The mean square charge of O in oxygen difluoride from energy bounds alone

Oxygen difluoride, OF₂, lies in the yz plane, with z pointing from O along the bisector of its two equal bonds. It has O–F = 1.40 Å and ∠FOF = 104°. Ĥ is the Coulomb Hamiltonian of 20 electrons (6 more are frozen) in 12 orbitals: 3a₁² 2b₂² 4a₁² 1b₁² 5a₁² 3b₂² 1a₂² 4b₂² 6a₁² 2b₁² of Hartree–Fock (RHF) in cc-pVDZ, and the 2 virtual combinations closest to the STO-3G space. Its rounded integrals define a finite-basis problem, not the continuum one. Energies are in mEh, with totals counted from E(RHF) = −273.464 Eh. The Fock levels are 3a₁ −1761 (69% on F), 2b₂ −1642 (94% on F), 4a₁ −1287 (60% on O), 1b₁ −819 (59% on F), 5a₁ −801 (74% on F), 3b₂ −799 (69% on F), 1a₂ −721 (100% on F), 4b₂ −677 (96% on F), 6a₁ −649 (65% on F), 2b₁ −578 (60% on O), 7a₁ 188 (51% on F) and 5b₂ 235 (59% on O). Percentages are uncertified weights of orbitals on sets of like atoms and, below, of vectors in excitations i → a of the RHF determinant (only the largest are listed).

ψ is the lowest of 480 ¹A₁ states (in C₂v), and A is the mean square charge of O, (n − 6)², where n counts the electrons in its valence atomic orbitals. Operators are projected on these states. Atomic orbitals are the valence STO-3G functions, projected on the active orbitals and Löwdin-orthogonalized. Enclose ⟨A⟩ in ψ from the concavity of the lowest energy of Ĥ + λA, using a sharp floor under the second level and these trial states, found anew at each λ in fixed orbitals: Ritz vectors in the Hartree–Fock determinant's Krylov spaces. Bounds are rounded outwards. Widths are taken from the printed bounds; other table entries, intermediate steps and diagnostics use unrounded values.

As exceptions, the worked example's bounds on ⟨A⟩, its δ, each λ* and ratios quoted in the text come from the printed numbers. The Ritz bound U is rounded up, and Temple's L down.

The RHF value is 1.01. A's spectrum lies between A₋ = 0 and A₊ = 4. With ψ as a trial state, the lowest ¹A₁ level of Ĥ + λ(A − 1.01) obeys E₀(λ) ≤ E₀(0) + λ(⟨A⟩ − 1.01). So ⟨A⟩ is enclosed by a Ritz bound U ≥ E₀(0) and Temple's L = E − σ²/(β − E) ≤ E₀(±λ), where E and σ are a trial state's mean energy and spread. β is the second level (at λ = 0, 34% 4b₂ → 5b₂) rounded down, and is proved by an untimed Cholesky factorization after lifting the lowest state. λ is in mEh.

Krylov 6 (6 functions) has U = −128.14. At λ = 50, L = −149.728 − 20.326²/(158 + 149.728) ≈ −151.08, so ⟨A⟩ ≥ 1.01 + (−151.08 + 128.14)/50 ≈ 0.551. At λ = −50, L = −108.651 − 17.974²/(214 + 108.651) ≈ −109.66, so ⟨A⟩ ≤ 1.01 + (−128.14 + 109.66)/50 ≈ 0.641.
λ | E | σ | β | L | ⟨A⟩
−200 | −67.75 | 18.9 | 285 | −68.77 | ≤ 0.714
−100 | −91.66 | 17.7 | 240 | −92.61 | ≤ 0.655
−50 | −108.65 | 18.0 | 214 | −109.66 | ≤ 0.641
−20 | −120.08 | 18.4 | 198 | −121.15 | ≤ 0.661
−10 | −124.07 | 18.7 | 192 | −125.17 | ≤ 0.713
0 | −128.14 | 18.9 | 187 | −129.28 | –
10 | −132.31 | 19.1 | 181 | −133.48 | ≥ 0.476
20 | −136.55 | 19.4 | 175 | −137.76 | ≥ 0.529
50 | −149.73 | 20.3 | 158 | −151.08 | ≥ 0.551
100 | −173.09 | 22.2 | 128 | −174.73 | ≥ 0.544
200 | −224.25 | 27.1 | 65 | −226.79 | ≥ 0.516

Summed over excited states, the uncertified curvature −E₀″(0) is χ = 2×0.202²/913 (21% 4a₁ → 7a₁) + 2×0.185²/1547 (9.9% 3b₂ 6a₁ → 7a₁ 5b₂) + 2×0.200²/1613 (14% 3a₁ 6a₁ → 7a₁²) + 2×0.151²/2020 (9.5% 2b₂ 5a₁ → 7a₁ 5b₂) + … ≈ 0.000835. If the uncertainty δ = U − L(0) = 1.14 and χ stayed constant, ±λ would give a width of 2δ/λ + χλ, which is least, 0.087, at λ* = √(2.28/0.000835) ≈ 52. Of the actual 0.090, rounding aside, about 47% comes from curvature, 39% from the errors of L and the rest from the error of U. Upper bounds E cannot replace L: doing so at λ = ±1 would claim [0.59763, 0.59846], and miss the true 0.59739.

For each trial space, trying round λ in a range set by λ*, the excitation gap and A's spread, and with the width in units of 0.413, the distance from RHF's 1.010 to the uncertified true 0.597:
trial | dimension | ms each | δ | λ* | best λ tried | lower | upper | width
RHF | 1 | <0.1 | 1000 | 1500 | 100, −200 | A₋ | 3 | 7.3
Krylov 2 | 2 | 0.6 | 140 | 580 | ±200 | A₋ | 1.1 | 2.7
Krylov 4 | 4 | 1 | 8.8 | 150 | ±100 | 0.41 | 0.71 | 0.73
Krylov 6 | 6 | 2 | 1.1 | 52 | ±50 | 0.551 | 0.641 | 0.22
Krylov 8 | 8 | 2 | 0.36 | 29 | ±20 | 0.569 | 0.623 | 0.13
Krylov 12 | 12 | 3 | 0.0053 | 3.6 | ±5 | 0.5942 | 0.6006 | 0.015
Krylov 16 | 16 | 4 | 0.00013 | 0.56 | ±0.5 | 0.59690 | 0.59787 | 0.0023

From Krylov 6 to Krylov 16, δ shrinks 8500-fold and the width 93-fold. The RHF value, 1.010357, is first excluded by Krylov 4, and Krylov 16 proves that correlation in this space lowers ⟨A⟩ by 0.41248 to 0.41346.

Varying ∠FOF, with new orbitals but λ kept near its best value above, Krylov 16 gives:
∠FOF | RHF value | β − U | δ | λ | lower | upper
90° | 1.02 | 289 | 0.00028 | ±1 | 0.5935 | 0.5950
104° | 1.01 | 315 | 0.00013 | ±0.5 | 0.59690 | 0.59787
120° | 1 | 279 | 0.00093 | ±2 | 0.5883 | 0.5910
140° | 0.99 | 204 | 0.0067 | ±2 | 0.5629 | 0.5713
160° | 0.98 | 120 | 0.16 | ±2 | 0.45 | 0.62